Eight impenetrable particles of unequal masses

Point particles of masses 2, 1, 2, 2, 1, 1, 2 and 2 keep that order in a hard box of length 1. H = −Σ(1/mᵢ)∂ᵢ², and ψ vanishes at every contact, so this is a billiard in an 8-simplex. Bound its ground energy E, in units of π².

Bounds are rounded outwards (lower ones down, upper ones up). Percentages come from the printed bounds.

Equal masses m are free fermions with E = 204/m, and adding mass lowers E, so 102 ≤ E ≤ 204.

Let s₀, …, s₈ be the gaps. Their product φ is positive, and its local energy Hφ/φ, whose minimum is a lower bound (Barta), is 1/(s₀s₁) + 2/(s₁s₂) + 1/(s₂s₃) + 1/(s₃s₄) + 2/(s₄s₅) + 2/(s₅s₆) + 1/(s₆s₇) + 1/(s₇s₈). Apply AM–GM with the weights (7, 8, 5, 6, 8, 8, 5, 8)/55. The resulting monomial is least at s = (7, 15, 13, 11, 14, 16, 13, 13, 8)/110, so π²E ≥ 8×55³/(7⁷·8³²·10¹⁰·11¹¹·12⁶·13³⁹·14²¹·15¹⁵·16²⁴)^(1/55), or E ≥ 82.29.

Dropping the kinetic energy of every (k + 1)-th particle turns it into a wall that may stand anywhere. A block between walls costs e/length², and by Hölder the blocks together cost at least (Σ∛e)³. Unequal blocks are triangles and tetrahedra, certified by finite elements. Their e and all cube roots are rounded down.

k | frozen particles | blocks' masses and e | cost
1 | 1, 3, 5, 7 | (1) 1; (2) 1/2; (1) 1; (2) 1/2 | (1 + 0.793 + 1 + 0.793)³ ≥ 46.11
1 | 2, 4, 6, 8 | (2) 1/2; (2) 1/2; (1) 1; (2) 1/2 | (0.793 + 0.793 + 1 + 0.793)³ ≥ 38.58
2 | 1, 4, 7 | (1, 2) 3.643; (1, 1) 5; (2) 1/2 | (1.538 + 1.709 + 0.793)³ ≥ 65.93
2 | 2, 5, 8 | (2) 1/2; (2, 2) 5/2; (1, 2) 3.643 | (0.793 + 1.357 + 1.538)³ ≥ 50.16
2 | 3, 6 | (2, 1) 3.643; (2, 1) 3.643; (2, 2) 5/2 | (1.538 + 1.538 + 1.357)³ ≥ 87.11
3 | 1, 5 | (1, 2, 2) 9.163; (1, 2, 2) 9.163 | (2.092 + 2.092)³ ≥ 73.24
3 | 2, 6 | (2) 1/2; (2, 2, 1) 9.163; (2, 2) 5/2 | (0.793 + 2.092 + 1.357)³ ≥ 76.33
3 | 3, 7 | (2, 1) 3.643; (2, 1, 1) 11.25; (2) 1/2 | (1.538 + 2.240 + 0.793)³ ≥ 95.50
3 | 4, 8 | (2, 1, 2) 8.892; (1, 1, 2) 11.25 | (2.071 + 2.240)³ ≥ 80.11

Each particle moves in k of its k + 1 rows, so E ≥ 46.11 + 38.58 ≥ 84.69, E ≥ (65.93 + 50.16 + 87.11)/2 ≥ 101.6 and E ≥ (73.24 + 76.33 + 95.50 + 80.11)/3 ≥ 108.3. From above, try Πsᵃ, with a power a for each gap.

gap | adjacent Σ1/m | a | Σ(1/m)/(2a − 1) | mean s
s₀ | 1/2 | 1 | 1/2 | 3/33.5 = 0.090
s₁ | 1/2 + 1 = 3/2 | 3/2 | 3/4 | 4/33.5 = 0.119
s₂ | 1 + 1/2 = 3/2 | 3/2 | 3/4 | 4/33.5 = 0.119
s₃ | 1/2 + 1/2 = 1 | 5/4 | 2/3 | 3.5/33.5 = 0.104
s₄ | 1/2 + 1 = 3/2 | 3/2 | 3/4 | 4/33.5 = 0.119
s₅ | 1 + 1 = 2 | 7/4 | 4/5 | 4.5/33.5 = 0.134
s₆ | 1 + 1/2 = 3/2 | 3/2 | 3/4 | 4/33.5 = 0.119
s₇ | 1/2 + 1/2 = 1 | 5/4 | 2/3 | 3.5/33.5 = 0.104
s₈ | 1/2 | 1 | 1/2 | 3/33.5 = 0.090

With Σ(2a + 1) = 33.5 and the fourth column's sum, Dirichlet's integral gives π²E ≤ 32.5×31.5×(92/15)/4. A polynomial factor improves on it:

degree | terms | E ≤ | excess over 108.3 | time
0 | 1 | 159.1 | 47% | 7 ms
1 | 9 | 158.9 | 47% | 8 ms
2 | 45 | 145.8 | 35% | 10 ms
3 | 165 | 142.9 | 32% | 60 ms

So 108.3 ≤ E ≤ 142.9, where the lower bound is that of k = 3. The last trial state has the mean gaps (0.085, 0.120, 0.121, 0.107, 0.122, 0.135, 0.121, 0.105, 0.084).